A particle in a convex hexagon

The vertices are A(0, 0), B(2, 0), C(4, 1), D(3, 2), E(2, 2) and F(0, 1). Bound the lowest eigenvalue λ of the continuum −∇² with hard walls.

Bounds are rounded outwards (lower ones down, upper ones up), and mean energies are rounded up. Gaps and errors come from the printed bounds.

Each side has a linear function d that vanishes on it, and a point's distance from it is d/|∇d|.

side | function | length | value at (2, 1) | length/distance
AB | d₁ = y | 2 | 1 | 2
BC | d₂ = 2y + 2 − x | √5 | 2 | 5/2
CD | d₃ = 5 − x − y | √2 | 2 | 1
DE | d₄ = 2 − y | 1 | 1 | 1
EF | d₅ = x + 2 − 2y | √5 | 2 | 5/2
FA | d₆ = x | 1 | 2 | 1/2

The area is S = 5.5, the perimeter P = 9.8863, and the last column adds up to Q = 9.5000. As d₂ + d₅ = 4, the inradius is R ≤ 4/(√5 + √5) ≤ 0.8945. With j = 2.4048255… the first zero of J₀, the classical inequalities for convex regions give:

name | inequality | bound
Hersch | λ ≥ (π/2R)² | 3.083
Makai | λ ≥ (πP/4S)² | 1.993
Faber–Krahn | λ ≥ πj²/S | 3.303
Pólya–Szegő | λ ≤ j²Q/2S | 4.995
Pólya | λ ≤ (πP/2S)² | 7.973

Next, |∇ψ|² = (1/13)(2∂xψ + 3∂yψ)² + (1/13)(3∂xψ − 2∂yψ)². The longest chords in these directions are (2/3)×(2, 3) (between E and (2/3, 0)) and (4/7)×(3, −2) (between E and (26/7, 6/7)). On a chord t×v, the squared derivative along v costs at least π²/t², so λ ≥ π²(9/52 + 49/208) ≥ 4.033.

Barta's bound is the infimum of −∇²φ/φ for a positive φ. With φ = d₁^0.2 d₂^0.8 d₃^0.7 d₄^0.1 d₅^0.8 d₆^0.5 that ratio is

0.16/d₁² + 0.8/d₂² + 0.42/d₃² + 0.09/d₄² + 0.8/d₅² + 0.25/d₆² − 0.64/(d₁d₂) + 0.28/(d₁d₃) + 0.04/(d₁d₄) + 0.64/(d₁d₅) + 1.12/(d₂d₃) + 0.32/(d₂d₄) + 6.4/(d₂d₅) + 0.8/(d₂d₆) − 0.14/(d₃d₄) − 1.12/(d₃d₅) + 0.7/(d₃d₆) − 0.32/(d₄d₅) − 0.8/(d₅d₆).

Exact Bernstein coefficients on 17 triangles show it to be at least 2.63. At (1.9, 1.1), where d = (1.1, 2.3, 2, 0.9, 1.7, 1.9), it is 2.641. This bound is below Faber–Krahn's.

Crouzeix–Raviart elements prove λ₂ ≥ 7.46, so Temple's bound is mean − variance/(7.46 − mean). The trial states are d₁d₂d₃d₄d₅d₆ times a polynomial. The mean energy and variance below belong to the polynomial that is best for Temple, and Rayleigh's upper bound has its own.

degree | terms | mean | variance | Temple | Rayleigh | gap/Rayleigh | time
0 | 1 | 4.874 | 14.1 | no bound | 4.874 | – | 7 ms
1 | 3 | 4.8521 | 11.766 | 0.340 | 4.753 | 93% | 7 ms
2 | 6 | 4.736 | 9.098 | 1.396 | 4.496 | 69% | 10 ms
4 | 15 | 4.955 | 6.824 | 2.230 | 4.428 | 50% | 20 ms
6 | 28 | 5.056 | 5.55 | 2.747 | 4.410 | 38% | 40 ms
8 | 45 | 5.086 | 4.833 | 3.050 | 4.4039 | 31% | 50 ms

Lehmann–Goerisch with 666 quintic finite-element functions gives 4.397897 ≤ λ ≤ 4.397904. Measured from the latter, Temple's error at degree 8 is about 220 times Rayleigh's. At E, with 153.4°, ψ grows as r^1.17, but these polynomials as r².